Anticommuting sets for eleven Pauli strings on five qubits

Each site has a spin ½ with Pauli matrices X, Y, Z, and a string is a product of these. Enclose the lowest eigenvalue E₀ of
  (a) H = −3X₁X₂ − 2X₁Y₂ + 2X₁X₄ + 3X₁X₅ − X₂Z₄ + 2Z₂Z₄ − 3X₃X₄ + 2Y₃Y₄ + 2Z₃X₅ + 3Y₂Z₃X₄ − 3Z₃Y₄Z₅
  (b) H = X₁X₂ + X₁Y₂ + 2X₁X₄ − X₁X₅ + X₂Z₄ + Z₂Z₄ − X₃X₄ + Y₃Y₄ + 2Z₃X₅ − 2Y₂Z₃X₄ + 2Z₃Y₄Z₅

Bounds are rounded outwards (lower ones down, upper ones up). Percentages come from the rounded numbers as printed.

(a) Giving each term its own lowest eigenvalue, E₀ ≥ −26. These terms anticommute:
  X₁X₂ with X₁Y₂, Z₂Z₄, Y₂Z₃X₄
  X₁Y₂ with X₂Z₄, Z₂Z₄
  X₁X₄ with X₂Z₄, Z₂Z₄, Y₃Y₄, Z₃Y₄Z₅
  X₁X₅ with Z₃Y₄Z₅
  X₂Z₄ with Z₂Z₄, X₃X₄, Y₃Y₄, Z₃Y₄Z₅
  Z₂Z₄ with X₃X₄, Y₃Y₄, Z₃Y₄Z₅
  X₃X₄ with Z₃X₅, Y₂Z₃X₄
  Y₃Y₄ with Z₃X₅, Z₃Y₄Z₅
  Z₃X₅ with Z₃Y₄Z₅
  Y₂Z₃X₄ with Z₃Y₄Z₅
A sum Σ aP of mutually anticommuting strings squares to Σ a², so it is at least −√(Σ a²). Splitting the terms into such groups,
  −3X₁X₂ − 2X₁Y₂ ≥ −√(9 + 4) = −√13
  2X₁X₄ − X₂Z₄ + 2Z₂Z₄ + 2Y₃Y₄ − 3Z₃Y₄Z₅ ≥ −√(4 + 1 + 4 + 4 + 9) = −√22
  −3X₃X₄ + 3Y₂Z₃X₄ ≥ −√(9 + 9) = −3√2
  3X₁X₅ + 2Z₃X₅ ≥ −5 (term by term)
and E₀ ≥ −5 − 3√2 − √13 − √22 ≥ −17.5387.

Putting a = ⟨P⟩ gives Σ⟨P⟩² ≤ 1 on any such set. These inequalities can be added with weights, even where the sets overlap. The weighted sets
  3 × {X₁X₂, Y₂Z₃X₄}
  4 × {X₃X₄, Y₂Z₃X₄}
  5 × {X₁X₂, X₁Y₂, Z₂Z₄}
  4 × {X₃X₄, Z₃X₅}
  6 × {X₁X₄, X₂Z₄, Z₂Z₄, Y₃Y₄, Z₃Y₄Z₅}
  1 × {Y₃Y₄, Z₃X₅, Z₃Y₄Z₅}
  6 × {X₁X₅, Z₃Y₄Z₅}
add up to 8⟨X₁X₂⟩² + 5⟨X₁Y₂⟩² + 6⟨X₁X₄⟩² + 6⟨X₁X₅⟩² + 6⟨X₂Z₄⟩² + 11⟨Z₂Z₄⟩² + 8⟨X₃X₄⟩² + 7⟨Y₃Y₄⟩² + 5⟨Z₃X₅⟩² + 7⟨Y₂Z₃X₄⟩² + 13⟨Z₃Y₄Z₅⟩² ≤ 29. By Cauchy–Schwarz, with each squared coupling divided by its coefficient in that sum,
  ⟨H⟩² ≤ 29·(9/8 + 4/5 + 4/6 + 9/6 + 1/6 + 4/11 + 9/8 + 4/7 + 4/5 + 9/7 + 9/13) = 15843599/60060,
so E₀ ≥ −16.2419.

For an upper bound, take these blocks side by side (unnormalized, with Z = 1 on ↑):
  (2 − 3i)|↑↑⟩ + 4|↑↓⟩ + (2 − 3i)|↓↑⟩ + 4|↓↓⟩ on sites 1 and 2, with ⟨X₁⟩ = 1, ⟨X₂⟩ = ⟨X₁X₂⟩ = 16/29, ⟨Y₂⟩ = ⟨X₁Y₂⟩ = 24/29, ⟨Z₂⟩ = −3/29
  6|↑↑↑⟩ + (−6 + i)|↑↑↓⟩ + (−4 + i)|↑↓↑⟩ + (4 + i)|↑↓↓⟩ + i|↓↑↑⟩ + i|↓↑↓⟩ + 3|↓↓↑⟩ + (−3 + i)|↓↓↓⟩ on sites 3, 4 and 5, with ⟨X₄⟩ = −23/32, ⟨Z₄⟩ = 11/64, ⟨X₅⟩ = −59/64, ⟨X₃X₄⟩ = 39/64, ⟨Y₃Y₄⟩ = −35/64, ⟨Z₃X₄⟩ = −3/4, ⟨Z₃X₅⟩ = −43/64, ⟨Z₃Y₄Z₅⟩ = 11/32
A term's mean is the product of its parts' means in the blocks. This gives ⟨H⟩ = −3·(16/29) − 2·(24/29) + 2·(−23/32) + 3·(−59/64) − (16/29)·(11/64) + 2·(−3/29)·(11/64) − 3·(39/64) + 2·(−35/64) + 2·(−43/64) + 3·(24/29)·(−3/4) − 3·(11/32) ≤ −14.8028.

Hence −16.2419 ≤ E₀ ≤ −14.8028, a gap of 9.7% of the trial energy's depth below the spectrum's mean (at 0). Numerically (uncertified) E₀ ≈ −15.3567, so the lower bound has 62% of the slack. In the numerical ground state the sets have Σ⟨P⟩² ≈ 0.79, 0.81, 0.93, 0.86, 0.97, 0.80, 0.98. Equality in the bound would need, among other things, ⟨Y₂Z₃X₄⟩ ≈ −0.77, ⟨Z₃Y₄Z₅⟩ ≈ 0.41 and ⟨X₁X₂⟩ ≈ 0.67, where that state has −0.64, 0.33 and 0.61.

(b) Term by term, E₀ ≥ −15. Grouping the terms,
  X₁X₂ − 2Y₂Z₃X₄ ≥ −√(1 + 4) = −√5
  2X₁X₄ + X₂Z₄ + Z₂Z₄ + Y₃Y₄ + 2Z₃Y₄Z₅ ≥ −√(4 + 1 + 1 + 1 + 4) = −√11
  −X₃X₄ + 2Z₃X₅ ≥ −√(1 + 4) = −√5
  X₁Y₂ − X₁X₅ ≥ −2 (term by term)
and E₀ ≥ −2 − 2√5 − √11 ≥ −9.7888.

The weighted sets
  3 × {X₁X₂, Y₂Z₃X₄}
  3 × {X₃X₄, Y₂Z₃X₄}
  3 × {X₁X₂, X₁Y₂, Z₂Z₄}
  2 × {X₃X₄, Z₃X₅}
  7 × {X₁X₄, X₂Z₄, Z₂Z₄, Y₃Y₄, Z₃Y₄Z₅}
  4 × {Y₃Y₄, Z₃X₅, Z₃Y₄Z₅}
  3 × {X₁X₅, Z₃Y₄Z₅}
add up to 6⟨X₁X₂⟩² + 3⟨X₁Y₂⟩² + 7⟨X₁X₄⟩² + 3⟨X₁X₅⟩² + 7⟨X₂Z₄⟩² + 10⟨Z₂Z₄⟩² + 5⟨X₃X₄⟩² + 11⟨Y₃Y₄⟩² + 6⟨Z₃X₅⟩² + 6⟨Y₂Z₃X₄⟩² + 14⟨Z₃Y₄Z₅⟩² ≤ 25. By Cauchy–Schwarz,
  ⟨H⟩² ≤ 25·(1/6 + 1/3 + 4/7 + 1/3 + 1/7 + 1/10 + 1/5 + 1/11 + 4/6 + 4/6 + 4/14) = 2935/33,
so E₀ ≥ −9.4308.

For an upper bound, start from the state with X₁Y₂ = X₁X₄ = Z₃X₅ = −1, Y₂Z₃X₄ = X₁X₅ = 1. With c = cos θ and s = sin θ, U = exp(iθG/2) has U†PU = cP + i·sPG if P anticommutes with G. Apply U in turn for
  G = Y₄Y₅, c₁ = 24/25, s₁ = 7/25
  G = Z₂, c₂ = 24/25, s₂ = 7/25
  G = X₁X₂Y₄, c₃ = 24/25, s₃ = 7/25
  G = X₁Z₂Y₄, c₄ = 24/25, s₄ = 7/25
Only products of the fixed strings have nonzero means in the starting state, so ⟨X₁X₂⟩ = −s₂c₄ = −168/625, ⟨X₁Y₂⟩ = −c₂c₃c₄ = −13824/15625, ⟨X₁X₄⟩ = −c₁c₃c₄ = −13824/15625, ⟨X₁X₅⟩ = c₁ = 24/25, ⟨X₂Z₄⟩ = −c₁s₃ = −168/625, ⟨Z₂Z₄⟩ = −c₁c₃s₄ = −4032/15625, ⟨X₃X₄⟩ = ⟨Y₃Y₄⟩ = 0, ⟨Z₃X₅⟩ = −c₁ = −24/25, ⟨Y₂Z₃X₄⟩ = c₁c₂ = 576/625, ⟨Z₃Y₄Z₅⟩ = −s₁ = −7/25. This gives ⟨H⟩ = −168/625 − 13824/15625 + 2·(−13824/15625) − 24/25 − 168/625 − 4032/15625 + 2·(−24/25) − 2·(576/625) + 2·(−7/25) ≤ −8.7330.

Hence −9.4308 ≤ E₀ ≤ −8.7330, a gap of 8.0% of the trial energy's depth below the spectrum's mean (at 0). Numerically E₀ ≈ −8.9786, so the lower bound has 65% of the slack. In the ground state the sets have Σ⟨P⟩² ≈ 0.89, 0.85, 0.93, 0.88, 0.99, 0.94, 0.99. Equality in the bound would need, among other things, ⟨X₃X₄⟩ ≈ 0.53, ⟨Z₃Y₄Z₅⟩ ≈ −0.38 and ⟨X₁X₂⟩ ≈ −0.44, where that state has 0.26, −0.28 and −0.32.